Slicing a valley into transverse oscillators

(a) A particle in two dimensions has H = −∇² + V with V = 3x⁴ − x² + (3x² + 1)²y² (ħ²/2m = 1). E₀ is its lowest energy. Bound E₀ from below by solving for y at fixed x, and from above by a trial state.
(b) As in (a), with V = 3x⁴ − 2x² + (3x² + 1)²y².
(c) As in (a), with V = 3x⁴ − 3x² + (3x² + 1)²y².

Bounds are rounded outwards (lower ones down, upper ones up). Gaps and percentages come from the rounded numbers as printed.

(a) At fixed x the y oscillator has energy at least 3x² + 1. So E₀ is at least the lowest level of a particle on the line, for which now V = 3x⁴ + 2x² + 1. Its ground state is even, so work on x > 0. For real W(x), integrating ‖ψ′ + Wψ‖² by parts gives H = A†A + U, with A = d/dx + W and U = V + W′ − W² (W(0) = 0 leaves no boundary term). As A†A ≥ 0, E₀ ≥ inf U, and a number lies under U if the difference can be written with no negative term.

With W = ax, U = 3x⁴ + (2 − a²)x² + a + 1, and inf U is largest near a = 1.89. For W = 2x,
  W′ = 2 and W² = 4x²
  U = 3x⁴ − 2x² + 3
  U − 8/3 = 3x⁴ − 2x² + 1/3 = 3(x² − 1/3)² ≥ 0
so E₀ ≥ 8/3 > 2.66.

With W = bx² + ax, U = (3 − b²)x⁴ − 2abx³ + (2 − a²)x² + 2bx + a + 1, and inf U is largest near a = 1.86 and b = 0.465. For W = x²/2 + 11x/6,
  W′ = x + 11/6 and W² = x⁴/4 + 11x³/6 + 121x²/36
  U = 11x⁴/4 − 11x³/6 − 49x²/36 + x + 17/6
  U − 17/6 = 11x⁴/4 − 11x³/6 − 49x²/36 + x = x(x − 2/3)²(11x/4 + 57/32) + (5/96)x(x − 2)² ≥ 0
so E₀ ≥ 17/6 > 2.83.

Upper bound, in the plane. Under ψ², let x and y be independent Gaussians with variances α and β, and means 0. The Gaussian has ⟨H⟩ = 1/(4α) + 1/(4β) + 9α² − α + β(27α² + 6α + 1), and α = 1/5 and β = 3/10 give E₀ ≤ 5/4 + 5/6 + 4/25 + 123/125 = 4841/1500 < 3.23.

So 2.83 ≤ E₀ ≤ 3.23, a gap of 13% of the zero-point energy (3.17). Numerically (uncertified) E₀ ≈ 3.086. On the same scale the lower bounds 2.66 and 2.83 miss it by 13% and 8.1%, and the upper by 4.5%. The problem on the line has its level near 2.991, so slicing causes 37% of the best lower bound's miss.

(b) At fixed x the y oscillator has energy at least 3x² + 1. So E₀ is at least the lowest level of a particle on the line, for which now V = 3x⁴ + x² + 1.

With W = ax, U = 3x⁴ + (1 − a²)x² + a + 1, and inf U is largest near a = 1.67. For W = 3x/2,
  W′ = 3/2 and W² = 9x²/4
  U = 3x⁴ − 5x²/4 + 5/2
  U − 71/30 = 3x⁴ − 5x²/4 + 2/15 = 3(x² − 5/24)² + 1/320 ≥ 0
so E₀ ≥ 71/30 > 2.36.

With W = bx² + ax, U = (3 − b²)x⁴ − 2abx³ + (1 − a²)x² + 2bx + a + 1, and inf U is largest near a = 1.62 and b = 0.530. For W = 3x²/5 + 8x/5,
  W′ = 6x/5 + 8/5 and W² = 9x⁴/25 + 48x³/25 + 64x²/25
  U = 66x⁴/25 − 48x³/25 − 39x²/25 + 6x/5 + 13/5
  U − 13/5 = 66x⁴/25 − 48x³/25 − 39x²/25 + 6x/5 = x(x − 3/4)²(66x/25 + 51/25) + 3x²/200 + 21x/400 ≥ 0
so E₀ ≥ 13/5 = 2.6.

Upper bound, in the plane. The Gaussian has ⟨H⟩ = 1/(4α) + 1/(4β) + 9α² − 2α + β(27α² + 6α + 1), and α = 1/5 and β = 3/10 give E₀ ≤ 5/4 + 5/6 − 1/25 + 123/125 = 4541/1500 < 3.03.

So 2.60 ≤ E₀ ≤ 3.03, a gap of 13% of the zero-point energy (3.20). Numerically (uncertified) E₀ ≈ 2.870. On the same scale the lower bounds 2.36 and 2.60 miss it by 16% and 8.4%, and the upper by 5.0%. The problem on the line has its level near 2.770, so slicing causes 37% of the best lower bound's miss.

(c) At fixed x the y oscillator has energy at least 3x² + 1. So E₀ is at least the lowest level of a particle on the line, for which now V = 3x⁴ + 1.

With W = ax, U = 3x⁴ − a²x² + a + 1, and inf U is largest near a = 1.44. For W = 3x/2,
  W′ = 3/2 and W² = 9x²/4
  U = 3x⁴ − 9x²/4 + 5/2
  U − 133/64 = 3x⁴ − 9x²/4 + 27/64 = 3(x² − 3/8)² ≥ 0
so E₀ ≥ 133/64 > 2.07.

With W = bx² + ax, U = (3 − b²)x⁴ − 2abx³ − a²x² + 2bx + a + 1, and inf U is largest near a = 1.36 and b = 0.612. For W = 2x²/3 + 4x/3,
  W′ = 4x/3 + 4/3 and W² = 4x⁴/9 + 16x³/9 + 16x²/9
  U = 23x⁴/9 − 16x³/9 − 16x²/9 + 4x/3 + 7/3
  U − 7/3 = 23x⁴/9 − 16x³/9 − 16x²/9 + 4x/3 = x(x − 2/3)²(23x/9 + 83/189) + (25/21)x(x − 44/45)² ≥ 0
so E₀ ≥ 7/3 > 2.33.

Upper bound, in the plane. The Gaussian has ⟨H⟩ = 1/(4α) + 1/(4β) + 9α² − 3α + β(27α² + 6α + 1), and α = 1/4 and β = 1/4 give E₀ ≤ 1 + 1 − 3/16 + 67/64 = 183/64 < 2.86.

So 2.33 ≤ E₀ ≤ 2.86, a gap of 16% of the zero-point energy (3.39). Numerically (uncertified) E₀ ≈ 2.636. On the same scale the lower bounds 2.07 and 2.33 miss it by 17% and 9.0%, and the upper by 6.6%. The problem on the line has its level near 2.529, so slicing causes 35% of the best lower bound's miss.